The mixture A₁₀B₂ in a two-dimensional trap, with Gaussian forces

Ten bosons A of mass 1 and two bosons B of mass 1 move in ℝ², each with p²/2m + ½mx² (ħ = ω = 1). A pair at distance r has V = 0.2 exp(−r²) for AA, V = 0.2 exp(−r²) for AB and V = 0 for BB. E is the ground-state energy.

Bounds, including those on the pairs' levels, are rounded outwards (lower ones down, upper ones up); a tiny safety margin can shift even round values. The gap and its percentage come from the printed numbers.

The total mass is 10 + 2 = 12. Post's identity makes H − 1 a sum of pair terms ½wp² + ½kr² + V, with k = mm′/12 and w = (m + m′)²/(12mm′). Bazley's projection certifies their levels.
pair | number | k | w | √(wk) | first order | level ≥
AA | 45 | 1/12 | 1/3 | 0.1667 | 0.1667 + 0.0667 | 0.2256
AB | 20 | 1/12 | 1/3 | 0.1667 | 0.1667 + 0.0667 | 0.2256
BB | 1 | 1/12 | 1/3 | 0.16667 | 0.1667 + 0 | 0.1666
So E ≥ 1 + 45 × 0.2256 + 20 × 0.2256 + 0.1666 = 15.8306.

The internal kinetic energy of A₁₀ and B₂ can be reshared, since any normalized mix of pᵢ − P/N, pⱼ − P′/N′ and two species' relative momentum is conjugate to r, with P and P′ their total momenta. A share s from N bosons of total mass M gives like pairs w = 4s/M, and n unlike pairs √w = Σ√(s(N − 1)²/Mn) + √((M + M′)²/12MM′n). A gives 0.83 (was 5/6) to AA and 0.17 (was 1/6) to AB; B gives 0.76 (was 5/6) to AB and 0.24 (was 1/6) to BB (0.12 s to optimize).
pair | w, rounded down | √(wk) | first order | level ≥
AA | 0.83 × 2/5 ≥ 0.33200 | 0.1663 | 0.1663 + 0.0668 | 0.2253
AB | [√(0.17 × 81/200) + √(0.76 × 1/40) + √(3/100)]² ≥ 0.32883 | 0.1655 | 0.1655 + 0.0670 | 0.2247
BB | 0.24 × 2 ≥ 0.48000 | 0.2000 | 0.2000 + 0 | 0.1999
Now E ≥ 1 + 45 × 0.2253 + 20 × 0.2247 + 0.1999 = 15.8324.

From above take exp(−½Σar²), with a = 0.066 for AA, 0.065 for AB and 0.085 for BB. A pair has ⟨r²⟩ = R and ⟨exp(−r²)⟩ = (1 + R)^(−1), where R is its resistance in a network of conductances a. Modes within A have stiffness 10 × 0.066 + 2 × 0.065 = 0.79 and within B have stiffness 10 × 0.065 + 2 × 0.085 = 0.82. Energies are rounded up.
pair | R | (1/2)a(1/m + 1/m′) | (1/2)kR | ⟨V⟩ | all such pairs
AA | 2/0.79 ≈ 2.5316 | 0.06600 | 0.10549 | 0.05664 | 10.26585
AB | (9/10)/0.79 + (1/2)/0.82 + 1/1.300 ≈ 2.5182 | 0.06500 | 0.10493 | 0.05685 | 4.53560
BB | 2/0.82 ≈ 2.439 | 0.08500 | 0.10163 | 0 | 0.18663
With the centre of mass, E ≤ 15.9881.

So 15.8324 ≤ E ≤ 15.9881. The gap 0.1557 is 4.2% of the trial state's Σ|⟨V⟩| = 3.69, and resharing gained little. Gaussians of the unrounded widths overshoot the reshared levels by totals of 0.1080 for AA, 0.0474 for AB and 0.0001 for BB, leaving 0.0002 for the trial state's extra kinetic energy and rounding.

Changing only AB gives:
V for AB | A's share to AB | Post | reshared | upper
−0.2 exp(−r²) | 0.34 | 13.162 | 13.340 | 13.493
0.1 exp(−r²) | 0.2 | 15.278 | 15.285 | 15.405
0.4 exp(−r²) | 0.14 | 16.724 | 16.734 | 17.069